Sharing out the kinetic energy in H₆⁵⁺ as a piece of the diamond lattice

Nuclei 1–6, each of charge 1, are fixed at (0,0,2), (0,2,0), (1,1,1), (1,3,3), (2,2,2) and (3,3,1), in units of 2/√3. An electron in ℝ³, at distances r₁, …, r₆ from them, has H = −½Δ − 1/r₁ − … − 1/r₆ in atomic units. How well do fragments of fewer than 6 nuclei bound its ground energy E from below?

Bounds are rounded outwards (lower ones down, upper ones up). Gaps, and the percentages of them closed, come from the printed bounds.

The point group C₂ makes the sites within {1,6}, {2,4} and {3,5} equivalent. The distances are
site | to 1 | to 2 | to 3 | to 4 | to 5 | to 6
1 | 0 | 3.27 | 2 | 3.83 | 3.27 | 5.03
2 | 3.27 | 0 | 2 | 3.83 | 3.27 | 3.83
3 | 2 | 2 | 0 | 3.27 | 2 | 3.27

If H is an average of Hamiltonians with charges on fewer sites, E is at least the average of their ground energies, since H's ground state is a trial state for each of these fragments. If each fragment's weight is shared among its images under C₂, it's enough to match the total charges 2 on {1,6}, 2 on {2,4} and 2 on {3,5}. Single atoms do best with charge 6 each and the weights 1/3, 1/3 and 1/3, which gives E ≥ −18. For more sites, a search with linear programs picks weights, and charges in steps of 0.5. Beyond pairs it skips some sets of sites, favouring the most spread out. Pairs are certified in spheroidal coordinates, larger fragments by Birman–Schwinger.

With nearest-neighbour pairs:
−½Δ − 4/r₁ − 2/r₃ (sites 2 apart) ≥ −9.003, weight 1/2
−½Δ − 4/r₂ − 2/r₃ (sites 2 apart) ≥ −9.003, weight 1/2
The charges add up: (1/2)(4) = 2 on {1,6}; (1/2)(4) = 2 on {2,4}; (1/2)(2) + (1/2)(2) = 2 on {3,5}. So E ≥ −(1/2)(9.003) − (1/2)(9.003) ≥ −9.003.

With all pairs:
−½Δ − 3/r₁ − 3/r₆ (sites 5.03 apart) ≥ −5.097, weight 1/3
−½Δ − 3/r₂ − 3/r₅ (sites 3.27 apart) ≥ −5.425, weight 2/3
The charges add up: (1/3)(6) = 2 on {1,6}; (2/3)(3) = 2 on {2,4}; (2/3)(3) = 2 on {3,5}. So E ≥ −(1/3)(5.097) − (2/3)(5.425) ≥ −5.316.

With triples:
−½Δ − 2/r₁ − 2/r₂ − 2/r₅ (sites 3.27, 3.27, 3.27 apart) ≥ −3.314, weight 1
Its images average to H, so E ≥ −3.314.

With quadruples:
−½Δ − 1.5/r₁ − 1.5/r₂ − 1.5/r₄ − 1.5/r₆ (sites 3.27, 3.83, 5.03, 3.83, 3.83, 3.27 apart) ≥ −2.488, weight 1/3
−½Δ − 1.5/r₁ − 1.5/r₃ − 1.5/r₅ − 1.5/r₆ (sites 2, 3.27, 5.03, 2, 3.27, 2 apart) ≥ −3.291, weight 1/3
−½Δ − 1.5/r₂ − 1.5/r₃ − 1.5/r₄ − 1.5/r₅ (sites 2, 3.83, 3.27, 3.27, 2, 2 apart) ≥ −3.325, weight 1/3
The charges add up: (1/3)(3) + (1/3)(3) = 2 on {1,6}; (1/3)(3) + (1/3)(3) = 2 on {2,4}; (1/3)(3) + (1/3)(3) = 2 on {3,5}. So E ≥ −(1/3)(2.488) − (1/3)(3.291) − (1/3)(3.325) ≥ −3.035.

All 6 nuclei together, with 10 Sturmian shells each, give −2.747 ≤ E ≤ −2.735 in 2.2 s. Gaps are measured from −2.735.
fragments | site sets tried | lower | gap/(−E) | previous gap closed | added time
atoms | 3 | −18 | 558% | – | –
nearest-neighbour pairs | 3 | −9.003 | 229% | 59% | 0.3 s
all pairs | 9 | −5.316 | 94% | 59% | 0.2 s
triples | 8 | −3.314 | 21% | 78% | 3.8 s
quadruples | 8 | −3.035 | 11% | 48% | 13 s

By weight, the chosen pairs are 3.86 apart, against 3.08 over all 15 pairs. Searching again without one pair and its equivalents takes −5.316 to −5.379 for {1,6} and −5.379 for {2,5}. The pair bound lets each fragment choose its own state, with these uncertified moments:
state | ⟨−½Δ⟩ | ⟨1/r⟩ at 1,6 | ⟨1/r⟩ at 2,4 | ⟨1/r⟩ at 3,5
{1,6}, charges 3, 3 | 4.50 | 1.60 | – | –
{2,5}, charges 3, 3 | 4.46 | – | 1.65 | 1.65
all 6 | 0.62 | 0.411 | 0.440 | 0.829
On average they pay 4.47 of kinetic energy for 9.79 of attraction, where the real state pays 0.62 for 3.4.

The nuclei repel by at least 5.319, so the −5.316 from all pairs, unlike the atoms' bound, puts this geometry above −0.5, the energy of hydrogen and 5 distant bare nuclei.